Bose–Hubbard model on the pyrochlore lattice at filling 1/4

Each site of the infinite pyrochlore lattice (corner-sharing tetrahedra) holds any number of bosons, n = b†b. A site has 6 neighbours.
H = −Σ_⟨ij⟩ K_ij + Σ u_i, with K_ij = b_i†b_j + h.c. and u = 3n(n − 1).
Bound e, the lowest energy per site at mean density ⟨n⟩ = 1/4.

Bounds and percentage ranges are rounded outwards (lower ends down, upper ends up). Gaps and other percentages come from the printed numbers.

Anderson's bound writes H as a sum of overlapping cluster Hamiltonians h, each at least its lowest level. A chemical potential handles the density: replacing u by v = u + 6n shifts e by 1.5. Each h conserves N = Σ n, so small N can be diagonalized (levels at or near the minimum are rounded down, to certified floors). For the tail of large N, h is bounded by a sum of one-site floors, since ±K_ij ≤ n_i + n_j.
A bond has h = −K₁₂ + (1/6)(v₁ + v₂). On |1, 1⟩, |2, 0⟩ (symmetrized) it is [2, −2; −2, 3]. For N = 0…2 the lowest levels are 0, −0.0001, 0.438. For whole n the floor is 0.5n² − 0.5n ≥ 0 on each end, so h ≥ 0 for all N. So e ≥ −1.5 + 3 × (−0.0001) ≥ −1.501.

For the star of bonds around a site, let h be 0.53u + 2.7n at the centre, plus the mean of 0.47u + 2.67n − 3K over its 6 neighbours. For N = 0…4 the lowest levels are 0, −0.0923, −0.0918, −0.011, 0.144, and none is below 0.372 from there to N = 8. For whole n the floor is 1.59n² − 1.89n ≥ 0.3n − 0.6 on the centre and 0.235n² − 0.29n ≥ 0.3n − 0.355 on each of 6 tips, so h ≥ 0.3N − 2.73, which is at least −0.03 from N = 9 on. The stars add up to H with u replaced by u + 5.37n, so e ≥ −1.3425 − 0.0923 ≥ −1.435.

Trial states bound e from above. The best Gutzwiller product of one-site states that was found has probabilities P(0), P(1), … ≈ 0.765, 0.221, 0.014, <0.001, … with |⟨b⟩| = 0.49. From its unrounded amplitudes, on-site energy 0.089 and hopping −1.46 give e ≤ −1.371. Products of clusters of 2 sites, holding 1/6 of the bonds, give −1.372. Those of 3 sites, holding 1/3 of the bonds, give −1.373. Those of 4 sites, holding 1/2 of the bonds, give −1.375.

In the table, a cluster's bonds first have equal weights within a class, each with its share of its ends. Then each u, n and bond gets its own weight. The chemical potential is optimized for every entry. Sectors up to the listed N are certified one by one, on symmetric states, which hold the lowest level by Perron–Frobenius. A double star is a bond and every bond that touches it. A star's rim is the bonds among its tips. 'With all neighbours' adds every adjacent site, and all bonds among them. A 4-clique is four mutually bonded sites. Gaps from the reweighted bounds to −1.375 are relative to T = 1.46, the size of the hopping energy in the cluster product.
clusters | sites | N ≤ | states in the largest sector | e ≥ (equal) | e ≥ (reweighted) | gap | seconds
bonds | 2 | 24 | 13 | −1.501 | −1.501 | 8.6% | 0.08
triangles | 3 | 4 | 4 | −1.501 | −1.501 | 8.6% | 0.04
4-cliques | 4 | 5 | 6 | −1.501 | −1.501 | 8.6% | 0.05
stars | 7 | 9 | 90 | −1.435 | −1.435 | 4.1% | 0.2
stars with their rims | 7 | 9 | 234 | −1.439 | −1.435 | 4.1% | 0.4
double stars | 10 | 15 | 34464 | −1.419 | −1.418 | 2.9% | 10
bonds with all neighbours | 10 | 15 | 34464 | −1.426 | −1.418 | 2.9% | 25

Once averaged over the lattice's symmetries, a state has the same ⟨n⟩, ⟨u⟩ and ⟨K⟩ throughout each class, and reweighting exploits that. The optimum of the equally weighted bonds with all neighbours has these uncertified averages:
part | averages | its best share of the class's u or K
α: 2 sites of degree 6 | ⟨n⟩ = 0.25, ⟨u⟩ = 0.053 | 0.61
β: 2 sites of degree 3 | ⟨n⟩ = 0.24, ⟨u⟩ = 0.048 | 0.15
γ: 6 sites of degree 3 | ⟨n⟩ = 0.26, ⟨u⟩ = 0.042 | 0.24
1 bond α–α | ⟨K⟩ = 0.47 | 0.20
4 bonds α–β | ⟨K⟩ = 0.47 | 0.28
6 bonds α–γ | ⟨K⟩ = 0.49 | 0.51
1 bond β–β | ⟨K⟩ = 0.48 | 0.01
6 bonds γ–γ | ⟨K⟩ = 0.51 | <0.01
After reweighting, ⟨u⟩ = 0.056 on sites and ⟨K⟩ = 0.49 on bonds. Leaving the weights of n, of u or of the bonds unoptimized gives −1.424, −1.422 or −1.425. With all weights free, also making equivalent sites agree on every P(n) up to n = 4 adds nothing visible. At the reweighted optimum (−1.418) the 10-site cluster has N = 2 and 3 with weights 0.50 and 0.50, and P(n) ≈ 0.759, 0.232, 0.009, <0.001, … on a site of degree 6, against 0.764, 0.223, 0.013, <0.001, … in the cluster product. Thus −1.418 ≤ e ≤ −1.375, and the Gutzwiller bound is too high by 0.27% to 3.3% of T.

With the hopping scaled by s, using reweighted stars with their rims:
s | e ≥ | Gutzwiller e ≤ | its largest |⟨b⟩|
1/4 | −0.341 | −0.309 | 0.47
1/2 | −0.700 | −0.651 | 0.48
3/4 | −1.066 | −1.008 | 0.49
5/4 | −1.806 | −1.737 | 0.50
3/2 | −2.178 | −2.106 | 0.50
2 | −2.924 | −2.848 | 0.50
As e is concave in s, the true hopping energy at s = 1 is at least (−2.924 + 1.375)/1 = −1.549 and at most (−1.375 + 0.341)/0.75 < −1.378.